Temple and Schur bounds for V₄ as a cubane

All 4 sites are V⁴⁺ (s = 1/2). H = Σ J Sᵢ·Sⱼ over 6 bonds (model values, cm⁻¹):
J = 150 on 2–3
J = 120 on 1–2, 1–4, 3–4
J = 100 on 1–3
J = 90 on 2–4
Bound E(S), the lowest energy of total spin S, and find the ground state's spin.

Bounds are rounded outwards (lower ones down, upper ones up), and the terms of Schur's sum are rounded up. Errors and differences come from the printed numbers.

With S(…) summing spins, H is H₀ = 100 S₁·S₃ + 90 S₂·S₄ + 120 S(1,3)·S(2,4) plus V = 30 S₂·S₃. If S(1,3) and S(2,4) have spins a and b, H₀ has Kambe's levels ε = −10 a(a+1) − 15 b(b+1) + 60 S(S+1) − 142.5. Also 30 S₂·S₃ ≥ −30×(1/2)×(1/2 + 1) = −22.5.

By Weyl, a sector's nth level is at least its nth ε − 22.5; ρ is this bound for n = 2. Its first Kambe state has ⟨H⟩ = η ≥ E, where each bond of V adds J × projection factors × the dot product of the groups it joins. V's squared elements w to other states follow from 6j symbols, and only nonzero ones are listed. Temple gives E ≥ η − Σw/(ρ − η) if η < ρ. The Schur complement gives E ≥ L if L < ρ and Σ w/(ε − 22.5 − L) ≤ η − L.

S = 1, 3 multiplets: (a, b) = (1, 1) at ε = −72.5, (0, 1) at −52.5, (1, 0) at −42.5.
  η = −72.5 + 30×(1/2)×(1/2)×(−1) = −80, and ρ = −75.
  To (0, 1) at −52.5: w = 30²×1/8 = 112.5
  To (1, 0) at −42.5: w = 30²×1/8 = 112.5
  Temple: E ≥ −80 − 225/5 ≥ −125.00, worse than Weyl's −95.
  Schur: L = −91.23 works, as 112.5/16.23 + 112.5/26.23 ≤ 6.932 + 4.289 = 11.221 ≤ 11.23.

S = 0, 2 multiplets: (a, b) = (1, 1) at ε = −192.5, (0, 0) at −142.5.
  η = −192.5 + 30×(1/2)×(1/2)×(−2) = −207.5, and ρ = −165.
  To (0, 0) at −142.5: w = 30²×3/16 = 168.75
  Temple: E ≥ −207.5 − 168.75/42.5 ≥ −211.48.
  Schur: L = −211.16 works, as 168.75/46.16 ≤ 3.656 ≤ 3.66.

Diagonalization certifies −87.123 ≤ E(1) ≤ −87.122. Errors from that upper end, relative to η − E ≈ −80 + 87.122 = 7.122, with Schur and Ritz keeping the lowest Kambe states exactly:
  Weyl: ≥ −95 (111%)
  Temple: ≥ −125.00 (532%)
  1 state: ≥ −91.23 (58%), ≤ −80 (100%)
  2 states: ≥ −89.93 (39%), ≤ −83.61 (49%)
Second-order perturbation theory, −80 − 112.5/20 − 112.5/30 ≈ −89.38, is too low by 32% of η − E.

For other spins Weyl gives E(2) ≥ 145 from (1, 1). So S = 0 is lowest, by between −87.123 + 207.5 = 120.377 and −87.122 + 211.16 = 124.038 cm⁻¹.